Heat-bath dynamics of the paths of a 3-state Markov chain

A doubly infinite sequence of the letters a, b, c is a stationary Markov chain, whose transition matrix is [[5,1,0], [3,1,2], [2,2,2]]/6. At rate 1 each site is redrawn given all the others. Bound the generator's gap Δ in equilibrium.

All bounds are rounded outwards (lower ones down, upper ones up). The percentage width comes from the printed bounds, as does the percentage after “at least”, which is rounded down.

Minus the generator is H = Σhᵢ, with projectors hᵢ = 1 − (conditional average over site i). In each context, with a dot for that site, the odds of a:b:c are
25:3:0 in a·a
5:1:0 in a·b
15:3:4 in b·a
3:1:4 in b·b
0:1:2 in b·c
5:3:2 in c·a
1:1:2 in c·b
0:1:1 in c·c
Elsewhere its value is forced.
The moves connect all fillings of 2 or more sites, so only constants are invariant.

Path coupling gives Δ ≥ κ if a one-site difference between two copies always heals faster, by κ, than it spreads. The same update rule extends to forbidden configurations, so the copies may pass through those. The difference heals at rate 1, and spreads at the total variation by which it shifts a neighbour's law. When the site beyond is a, b, c, that is:
difference | left | right | worst total
a/b | 5/84, 7/22, 3/10 | 65/308, 1/2, 2/3 | 65/66
a/c | 25/28, 15/22, 1/2 | 11/28, 7/12, 1/2 | 31/21
b/c | 5/6, 3/8, 1/4 | 2/11, 1/8, 1/6 | 67/66
So κ = 1 − 31/21 = −10/21, which fails.

H² is H plus anticommutators, and only nearby ones can be negative. They obey {hᵢ,hⱼ} ≥ −c(hᵢ + hⱼ), with c the largest canonical correlation below 1 between the two sites, given the rest. The leading cases, one for each nonzero value:
context | joint weights | c²
a··a | [[125,15,0], [15,3,4], [0,0,0]] | 0.164
a··b | [[25,5,0], [3,1,4], [0,0,0]] | 0.444
a··c | [[0,5,0], [0,1,2], [0,0,0]] | 10²/(5·3·6·2) = 5/9
b··a | [[75,9,0], [15,3,4], [20,12,8]] | 406560x² − 78797x + 810 = 0, x = 0.183
b··b | [[15,3,0], [3,1,4], [4,4,8]] | 704x² − 259x + 3 = 0, x = 0.356
b··c | [[0,3,0], [0,1,2], [0,4,4]] | 2/9
c··a | [[25,3,0], [15,3,4], [10,6,4]] | 12320x² − 1882x + 27 = 0, x = 0.137
c··b | [[5,1,0], [3,1,4], [2,2,4]] | 1920x² − 532x + 9 = 0, x = 0.259
c··c | [[0,1,0], [0,1,2], [0,2,2]] | 1/6
So c ≤ 0.746: H² ≥ (1 − 2c)H has coefficient −0.492 and fails.

The transfer matrix on a, b, c is [[5,1,0], [3,1,2], [2,2,2]]/6. From (x − 1)(18x² − 6x − 1) = 0 its top eigenvalue is 1, with left vector (8, 2, 1) and right (1, 1, 1). So P(aa) = 20/33, P(ab) = 4/33, P(ba) = 1/11, P(bb) = 1/33, P(bc) = 2/33, P(ca) = 1/33, P(cb) = 1/33, P(cc) = 1/33.

Upper bounds. A test function Σₓe^(ikx)uₓ gives Δ ≤ f/S, its Dirichlet form over its variance, per site. Below, [w] is 1 where the string w occurs and 0 elsewhere. For u = [a] − [c] at k = 0, f sums probability × rate × |change|² over one direction of each move that contributes: a(b→a)a 2/33 × 25/28 × 1; a(b→a)b 2/99 × 5/6 × 1; b(b→a)a 1/66 × 15/22 × 1; b(b→a)b 1/198 × 3/8 × 1; b(c→a)a 2/99 × 15/22 × 4; b(c→a)b 2/99 × 3/8 × 4; b(c→b)a 2/99 × 3/22 × 1; b(c→b)b 2/99 × 1/8 × 1; b(c→b)c 2/99 × 1/3 × 1; c(b→a)a 1/66 × 1/2 × 1; c(b→a)b 1/198 × 1/4 × 1; c(c→a)a 1/99 × 1/2 × 4; c(c→a)b 1/99 × 1/4 × 4; c(c→b)a 1/99 × 3/10 × 1; c(c→b)b 1/99 × 1/4 × 1; c(c→b)c 1/99 × 1/2 × 1. S is the Fourier sum of the covariances at all distances. The best few distinct bounds from each length of string, with k the best multiple of π/2 or π/3 for each u:
u | mean | covariance at distance 0, 1, … | k | S | f | Δ ≤
[a] | 8/11 | 24/121, 28/363, 40/1089 | 0 | 648/1331 | 0.121 | 0.249
[c] | 1/11 | 10/121, 8/363, 13/1089 | 0 | 226/1331 | 842/16335 | 0.304
[a] − [b] | 6/11 | 74/121, 46/363, 83/1089 | 0 | 1514/1331 | 0.4196 | 0.369
[a] − [c] | 7/11 | 50/121, 73/363, 98/1089 | 0 | 1526/1331 | 0.230 | 0.201
[aa] | 20/33 | 260/1089, 50/363, 175/3267 | 0 | 0.715 | 0.270 | 0.378
[bc] | 2/33 | 62/1089, −4/1089, 10/3267 | 0 | 706/11979 | 23/726 | 0.538
[aaa] | 50/99 | 2450/9801, 1625/9801, 625/6534 | 0 | 0.9120 | 0.4445 | 0.488
[abc] | 4/99 | 380/9801, −16/9801, −16/9801 | π | 820/20493 | 0.0289 | 0.723
Optimizing u on 2, 3, 4, 5, 6 sites (5, 13, 34, 89, 233 parameters, 0.2 s) gives Δ ≤ 0.199, 0.1925, 0.1916, 0.1913, 0.1912 at k = 0.

Lower bounds. Let εₘ be the least nonzero level of m consecutive terms with the worst fixed boundary. Terms more than 1 apart commute, so their products are ≥ 0, and ‖h‖ ≤ 1. Squaring the block and adding its translates, as Knabe did, then gives Δ ≥ (mεₘ − 1)/(m − 1). Gosset and Mozgunov's weights j(m + 1 − j) on the terms give (28/27)(ε₆ − 3/28) at m = 6. A semidefinite program also finds a γ for which H² − γH splits into positive m-term pieces and positive distant products, so Δ ≥ γ.
m | largest matrix | εₘ ≥ | that boundary | Knabe | Gosset–Mozgunov | unknowns in the program | γ | seconds
2 | 8 | 0.2546 | a…c | none | none | 16 | 0.0851 | 0.03
3 | 21 | 0.2470 | a…c | none | none | 155 | 0.158 | 0.09
4 | 55 | 0.2237 | a…c | none | 0.0282 | 1180 | 0.178 | 0.7
5 | 144 | 0.2072 | b…c | 0.009 | 0.0703 | 8394 | 0.1863 | 85
6 | 377 | 0.1951 | b…c | 0.0341 | 0.0912 | – | not run | 0.3

So 0.1863 ≤ Δ ≤ 0.1912, a width of 2.6% of the upper bound. The level ε₆ exceeds Δ by at least 2.0%.